A sum of squares for a Heisenberg magnet on a trigonal bipyramid

Site i has spin sᵢ and spin vector Sᵢ (ħ = 1). Enclose the lowest eigenvalue E₀ of
  (a) H = 2S₁·S₂ + 2S₁·S₃ + 5S₁·S₄ + 5S₁·S₅ + 2S₂·S₃ + 5S₂·S₄ + 5S₂·S₅ + 5S₃·S₄ + 5S₃·S₅, with all spins 1/2
  (b) H = 3S₁·S₂ + 2S₁·S₃ + 2S₁·S₄ + 3S₁·S₅ + 3S₂·S₃ + 2S₂·S₄ + 2S₂·S₅ + 3S₃·S₄ + 2S₃·S₅, with all spins 1/2

Bounds are rounded outwards (lower ones down, upper ones up). Percentages come from the rounded numbers as printed.

(a) The aim is to write the energy as a constant plus squares A†A, whose means cannot be negative. Write [i j] for 4Sᵢ·Sⱼ. For spins ½, [i j]² = 3 − 2[i j] and [i j][j k] + [j k][i j] = 2[i k]. H is unchanged by the site permutations (1 2 3), (1 2) and (4 5). Average the ground state over the group that these generate, and write ≃ between operators that then have equal means. Let K = 4H ≃ 6[1 2] + 30[1 4], and take
  A₁ = 5 + [1 5] + [2 5] + [3 5]
    A₁² = 34 + 8[1 5] + 8[2 5] + 8[3 5] + 2[1 2] + 2[1 3] + 2[2 3] ≃ 34 + 24[1 4] + 6[1 2]
Let W = 5A₁², and compare it with the energy term by term:
operator | coefficient in W | in 4K
[1 2] | 5·6 = 30 | 24
[1 4] | 5·24 = 120 | 120
1 | 5·34 = 170 | 0
So 4K ≃ W − 170 − 6[1 2]. As ⟨W⟩ ≥ 0 and each bracket is −3 or 1, 4E₀ ≥ (−170 − 6)/4 = −44.

For an upper bound, take the state with
  S₁ + S₂ + S₃ (spin 3/2) and S₄ + S₅ (spin 1) coupled to spin 1/2 up, with scalar product −5/2 and ⟨S₁ᶻ⟩ = ⟨S₂ᶻ⟩ = ⟨S₃ᶻ⟩ = 5/18, ⟨S₄ᶻ⟩ = ⟨S₅ᶻ⟩ = −1/6
In a group of sites at its largest spin p, Sᵢ acts as sᵢ/p times the group's spin, and an inner bond gives sᵢsⱼ. The moments follow from a rule: if spins p and q are coupled to total spin S with Sᶻ = S, the first has the mean z component [S(S+1) + p(p+1) − q(q+1)]/(2S + 2). This gives ⟨H⟩ = 2·(1/4) + 2·(1/4) + 5·(−5/12) + 5·(−5/12) + 2·(1/4) + 5·(−5/12) + 5·(−5/12) + 5·(−5/12) + 5·(−5/12) = −11. The bounds meet, so E₀ = −11.

(b) H is unchanged by the site permutation (1 3)(4 5). Average the ground state over the group that this generates, and write ≃ between operators that then have equal means. Let K = 4H ≃ 6[1 2] + 2[1 3] + 4[1 4] + 6[1 5] + 4[2 4], and take
  A₁ = [1 3] + [1 4] − [2 5]
    A₁² = 9 − 2[1 3] + 2[3 4] − 2[1 3][2 5] − 2[1 4] − 2[1 4][2 5] − 2[2 5] ≃ 9 − 2[1 3] + 2[1 5] − 2[1 3][2 4] − 2[1 4] − 2[1 4][2 5] − 2[2 4]
  A₂ = 10 + 2[1 3] + 3[2 3] + [2 4] + 3[3 4] + 2[3 5]
    A₂² = 181 + 32[1 3] + 48[2 3] + 36[2 4] + 48[3 4] + 32[3 5] + 12[1 2] + 4[1 3][2 4] + 12[1 4] + 8[1 5] + 12[2 5] + 4[2 4][3 5] + 12[4 5] ≃ 181 + 32[1 3] + 60[1 2] + 48[2 4] + 56[1 5] + 44[1 4] + 4[1 3][2 4] + 4[1 4][2 5] + 12[4 5]
Let W = 2A₁² + A₂²:
operator | in W | in 10K
[1 2] | 60 | 60
[1 3] | 2·(−2) + 32 = 28 | 20
[1 4] | 2·(−2) + 44 = 40 | 40
[1 5] | 2·2 + 56 = 60 | 60
[2 4] | 2·(−2) + 48 = 44 | 40
[1 3][2 4] | 2·(−2) + 4 = 0 | 0
[1 4][2 5] | 2·(−2) + 4 = 0 | 0
[4 5] | 12 | 0
1 | 2·9 + 181 = 199 | 0
So 10K ≃ W − 199 − 8[1 3] − 4[2 4] − 12[4 5]. Thus 4E₀ ≥ (−199 − 8 − 4 − 12)/10 = −223/10 = −22.3.

For an upper bound, take 2a − 2b + c, where a = (1,2)(3,4), b = (1,5)(2,3), c = (1,4)(3,5) are products of singlets (↑↓ − ↓↑)/√2, with the free spin up. Between two of them, Sᵢ·Sⱼ is −3/4 or 3/4 times the overlap if their bonds link i to j in an odd or even number of steps, and otherwise 0. So
  ⟨a|H|a⟩ = (3/4)(−3 − 3) = −9/2
  ⟨a|b⟩ = −1/4, ⟨a|H|b⟩ = (−3/16)(−3 + 2 − 2 − 3 − 3 + 2 + 2 − 3 − 2) = 15/8
  ⟨a|c⟩ = 1/4, ⟨a|H|c⟩ = (3/16)(−3 + 2 − 2 − 3 − 3 + 2 + 2 − 3 − 2) = −15/8
  ⟨b|H|b⟩ = (3/4)(−3 − 3) = −9/2
  ⟨b|c⟩ = −1/4, ⟨b|H|c⟩ = (−3/16)(−3 + 2 − 2 − 3 − 3 + 2 + 2 − 3 − 2) = 15/8
  ⟨c|H|c⟩ = (3/4)(−2 − 2) = −3
and ⟨H⟩ = [4·(−9/2) − 8·(15/8) + 4·(−15/8) + 4·(−9/2) − 4·(15/8) − 3]/[4 − 8·(−1/4) + 4·(1/4) + 4 − 4·(−1/4) + 1] = −69/13 ≤ −5.3076.

Hence −5.575 ≤ E₀ ≤ −5.3076, a gap of 5.0% of the trial energy's depth below the spectrum's mean (at 0). Numerically (uncertified) E₀ ≈ −5.3123, so the lower bound has 98% of the slack.